Bounds on the pair-binding energy of a 12-site piece of the triangular lattice in the attractive Hubbard model

The sites, with one orbital each, lie on a triangular grid:

   1   2       3   4
 5   6   7   8       9
  10          11  12

The 16 nearest-neighbour bonds are 1–2, 3–4, 5–6–7–8, 11–12, 1–5, 1–6, 2–6, 2–7, 3–8, 4–9, 5–10, 6–10, 8–11 and 9–12. The Hamiltonian is H = −t Σ hᵢⱼ + U Σ nᵢ↑nᵢ↓, where hᵢⱼ = Σσ (c†ᵢσ cⱼσ + h.c.) hops along a bond. Here t = −1 and U = −8, so energies are in units of |t|.

E(N) is the lowest energy of this finite lattice model with N electrons and any spin. We bound Δ = E(12) + E(10) − 2E(11).

Bounds are rounded outwards (lower ones down, upper ones up). Differences and percentages come from the printed numbers.

The one-electron levels are −2.2101, −1.7829, −1.5347, −1.2738, −1, −0.7600, 0.0956, 0.7901, 1, 1.3328, 2.0811 and 3.2620, so 11 free electrons leave an open shell, with one in the orbital at −0.7600. Site by site, the frontier orbital is (0.18, −0.40, −0.26, −0.14, 0.41, −0.14, 0.27, 0.34, 0.37, −0.35, −0.26, −0.14) at −0.7600.

energy | N = 10 | N = 11 | N = 12 | second difference
free electrons | −15.6030 | −16.3630 | −17.1230 | 0.0000
least interaction energy | −40 | −40 | −48 | −8
best determinant found (upper bounds) | −43.189 | −44.943 | −51.660 | −4.963
Lanczos vector (upper bounds) | −44.549 | −46.536 | −52.908 | −4.385

The Lanczos vectors have spins 0, 1/2 and 0. To prove Δ < 0, a lower bound on E(11) must exceed the mean of its neighbours' upper bounds, −48.7285. For each N we minimize ⟨H⟩ over moments for which ⟨A†B⟩ is a positive semidefinite matrix and ⟨A†(Σnᵢ − N)⟩ = 0, averaging over the symmetry (3↔11, 4↔12), and verify the dual solution in interval arithmetic. For N = 11 every multiplet has a member with total Sᶻ = ½, so that is fixed too. Rung 0 draws A and B from 1, cᵢσ, nᵢ, nᵢ↑nᵢ↓, cᵢ↑cᵢ↓ and the spins Sᵢ, and each later rung adds a family, all together with adjoints, spin-rotated images and i ↔ j.

rung | added | most moments | seconds | E(10) ≥ | E(11) ≥ | E(12) ≥ | Δ ≥ | Δ ≤
0 | – | 648 | 0.4 | −55.604 | −56.364 | −65.124 | −27.656 | 15.271
1 | nᵢ↓cᵢ↑ on the 12 sites | 932 | 0.7 | −45.948 | −48.678 | −54.412 | −7.288 | −0.101
2 | c†ⱼ↓cᵢ↑cᵢ↓ on the 16 bonds | 2372 | 7.4 | −45.641 | −48.258 | −54.120 | −6.689 | −0.941
3 | c†ᵢσ cⱼσ′ and cᵢσ cⱼσ′ on the 16 bonds | 4352 | 31 | −45.197 | −47.828 | −53.719 | −5.844 | −1.801

Rung 1 is the first to prove Δ < 0, so no chemical potential makes N = 11 the ground state. Moving one electron between two separate copies that hold 11 each lowers their total energy by 1.801 to 5.844. The last brackets on the three energies are 0.648, 1.292 and 0.811 wide, which makes that on Δ 4.043 wide, or 92% of the trial states' |Δ|.

Rung 2 gives these bounds when it is told less about the sector. With only the mean number fixed, it admits an equal mixture of 10 and 12 electrons, so no list of operators could prove Δ < 0.

rung 2 with | E(10) ≥ | E(11) ≥ | E(12) ≥ | Δ ≥ | Δ ≤
no condition on Sᶻ | −45.641 | −49.917 | −54.120 | −6.689 | 2.377
only ⟨Σnᵢ⟩ = N | −45.644 | −49.921 | −54.125 | −6.697 | 2.385

These are some of the last rung's uncertified moments, with the symmetry-averaged trial states' in brackets.

moment | N = 10 | N = 11 | N = 12
⟨n₁⟩ | 0.822 (0.706) | 0.914 (0.750) | 0.949 (0.736)
⟨n₂⟩ | 0.946 (1.116) | 1.025 (1.165) | 1.139 (1.312)
⟨n₃⟩ | 0.674 (0.611) | 0.804 (0.741) | 0.902 (0.809)
⟨n₄⟩ | 0.792 (0.736) | 0.887 (1.078) | 0.990 (1.122)
⟨n₅⟩ | 0.978 (1.218) | 1.064 (1.223) | 1.170 (1.316)
⟨n₆⟩ | 1.290 (1.424) | 1.288 (1.438) | 1.323 (1.455)
⟨n₇⟩ | 0.777 (0.758) | 0.874 (0.888) | 0.919 (0.643)
Σ⟨nᵢ↑nᵢ↓⟩ | 4.492 (4.506) | 4.598 (4.561) | 5.440 (5.454)

Around other electron numbers, rung 2 gives:

N | E(N) ≥ | E(N) ≤ | Δ ≥ | trial Δ | Δ ≤
7 | −31.013 | −29.296 | – | – | –
8 | −36.903 | −35.997 | 1.189 | 4.676 | 6.488
9 | −39.792 | −38.022 | −6.500 | −4.502 | −0.962
10 | −45.641 | −44.549 | 1.048 | 4.540 | 6.724
11 | −48.258 | −46.536 | −6.689 | −4.385 | −0.941
12 | −54.120 | −52.908 | 1.150 | 4.504 | 6.928
13 | −56.408 | −54.776 | −6.578 | −4.260 | −0.996
14 | −62.010 | −60.904 | 1.167 | 4.356 | 6.568
15 | −64.233 | −62.676 | – | – | –